Conserved strings in the cluster model in a field on a star with four arms

Each site has a spin ½ with Pauli matrices X, Y, Z, and a string is a product of these. Find the lowest eigenvalue E₀, and the next, of
  (a) H = −2X₁Z₂Z₃Z₄Z₅ − 2Z₁X₂ − 2Z₁X₃ − 2Z₁X₄ − 2Z₁X₅ − 3X₁ − 3X₂ − 3X₃ − 3X₄ − 3X₅
  (b) H = −2X₁Z₂Z₃Z₄Z₅ − 2Z₁X₂ − 2Z₁X₃ − 2Z₁X₄ − 2Z₁X₅ − X₁ − 2X₂ − 2X₃ − 2X₄ − 2X₅
  (c) H = −3X₁Z₂Z₃Z₄Z₅ − 3Z₁X₂ − 4Z₁X₃ − 3Z₁X₄ − 4Z₁X₅ − X₁ − X₂ − X₃ − X₄ − X₅

Lower bounds are rounded down. Percentages come from the rounded numbers as printed.

(a) A sum Σ aP of mutually anticommuting strings squares to Σ a², so it is at least −√(Σ a²). Splitting the terms into such groups,
  −3X₁ − 2Z₁X₂ ≥ −√(9 + 4) = −√13
  −3X₅ − 2X₁Z₂Z₃Z₄Z₅ ≥ −√(9 + 4) = −√13
  −3X₂ − 3X₃ − 2Z₁X₃ − 3X₄ − 2Z₁X₄ − 2Z₁X₅ ≥ −15 (term by term)
and E₀ ≥ −15 − 2√13 ≥ −22.2112.

The independent strings q₁ = X₂X₃, q₂ = X₂X₄ and q₃ = X₂X₅ commute with each other and with every term, so each can be set to ±1. Since Z₁X₃ = q₁·Z₁X₂, Z₁X₄ = q₂·Z₁X₂, Z₁X₅ = q₃·Z₁X₂, X₃ = q₁·X₂, X₄ = q₂·X₂, X₅ = q₃·X₂,
  H = −2X₁Z₂Z₃Z₄Z₅ + (−3 − 3q₁ − 3q₂ − 3q₃)X₂ + (−2 − 2q₁ − 2q₂ − 2q₃)Z₁X₂ − 3X₁.
Here X₁Z₂Z₃Z₄Z₅ and X₂ anticommute, and Z₁X₂ and X₁ anticommute, while the two groups commute. In a sector both groups and their product are traceless, so each gives a square root with either sign.

Each row is a sector. Its lowest level is the constant, if any, minus the length of each vector of coefficients.
q₁ q₂ q₃ | coefficients of X₁Z₂Z₃Z₄Z₅, X₂ | coefficients of Z₁X₂, X₁ | lowest level
+ + + | (−2, −12) | (−8, −3) | −2√37 − √73 ≈ −20.710
+ + − | (−2, −6) | (−4, −3) | −5 − 2√10 ≈ −11.325
+ − + | (−2, −6) | (−4, −3) | −5 − 2√10 ≈ −11.325
+ − − | (−2, 0) | (0, −3) | −5
− + + | (−2, −6) | (−4, −3) | −5 − 2√10 ≈ −11.325
− + − | (−2, 0) | (0, −3) | −5
− − + | (−2, 0) | (0, −3) | −5
− − − | (−2, 6) | (4, −3) | −5 − 2√10 ≈ −11.325

Each choice of the q's and of the roots' signs holds one state. So E₀ = −2√37 − √73 ≈ −20.7095, with one state. The next level is −5 − 2√10, and the gap is −5 − 2√10 + 2√37 + √73 ≈ 9.3850. The first bound was 7.3% too low.

(b) Grouping the terms,
  −X₁ − 2Z₁X₂ ≥ −√(1 + 4) = −√5
  −2X₅ − 2X₁Z₂Z₃Z₄Z₅ ≥ −√(4 + 4) = −2√2
  −2X₂ − 2X₃ − 2Z₁X₃ − 2X₄ − 2Z₁X₄ − 2Z₁X₅ ≥ −12 (term by term)
and E₀ ≥ −12 − 2√2 − √5 ≥ −17.0645.

As before,
  H = −2X₁Z₂Z₃Z₄Z₅ + (−2 − 2q₁ − 2q₂ − 2q₃)X₂ + (−2 − 2q₁ − 2q₂ − 2q₃)Z₁X₂ − X₁.

q₁ q₂ q₃ | coefficients of X₁Z₂Z₃Z₄Z₅, X₂ | coefficients of Z₁X₂, X₁ | lowest level
+ + + | (−2, −8) | (−8, −1) | −2√17 − √65 ≈ −16.308
+ + − | (−2, −4) | (−4, −1) | −2√5 − √17 ≈ −8.595
+ − + | (−2, −4) | (−4, −1) | −2√5 − √17 ≈ −8.595
+ − − | (−2, 0) | (0, −1) | −3
− + + | (−2, −4) | (−4, −1) | −2√5 − √17 ≈ −8.595
− + − | (−2, 0) | (0, −1) | −3
− − + | (−2, 0) | (0, −1) | −3
− − − | (−2, 4) | (4, −1) | −2√5 − √17 ≈ −8.595

Each choice of the q's and of the roots' signs holds one state. So E₀ = −2√17 − √65 ≈ −16.3085, with one state. The next level is −2√5 − √17, and the gap is −2√5 + √17 + √65 ≈ 7.7132. The first bound was 4.6% too low.

(c) Grouping the terms,
  −X₁ − 4Z₁X₃ ≥ −√(1 + 16) = −√17
  −X₅ − 3X₁Z₂Z₃Z₄Z₅ ≥ −√(1 + 9) = −√10
  −X₂ − 3Z₁X₂ − X₃ − X₄ − 3Z₁X₄ − 4Z₁X₅ ≥ −13 (term by term)
and E₀ ≥ −13 − √10 − √17 ≥ −20.2854.

As before,
  H = −3X₁Z₂Z₃Z₄Z₅ + (−1 − q₁ − q₂ − q₃)X₂ + (−3 − 4q₁ − 3q₂ − 4q₃)Z₁X₂ − X₁.

q₁ q₂ q₃ | coefficients of X₁Z₂Z₃Z₄Z₅, X₂ | coefficients of Z₁X₂, X₁ | lowest level
+ + + | (−3, −4) | (−14, −1) | −5 − √197 ≈ −19.036
+ + − | (−3, −2) | (−6, −1) | −√13 − √37 ≈ −9.688
+ − + | (−3, −2) | (−8, −1) | −√13 − √65 ≈ −11.668
+ − − | (−3, 0) | (0, −1) | −4
− + + | (−3, −2) | (−6, −1) | −√13 − √37 ≈ −9.688
− + − | (−3, 0) | (2, −1) | −3 − √5 ≈ −5.236
− − + | (−3, 0) | (0, −1) | −4
− − − | (−3, 2) | (8, −1) | −√13 − √65 ≈ −11.668

Each choice of the q's and of the roots' signs holds one state. So E₀ = −5 − √197 ≈ −19.0357, with one state. The next level is −√13 − √65, and the gap is 5 − √13 − √65 + √197 ≈ 7.3679. The first bound was 6.6% too low.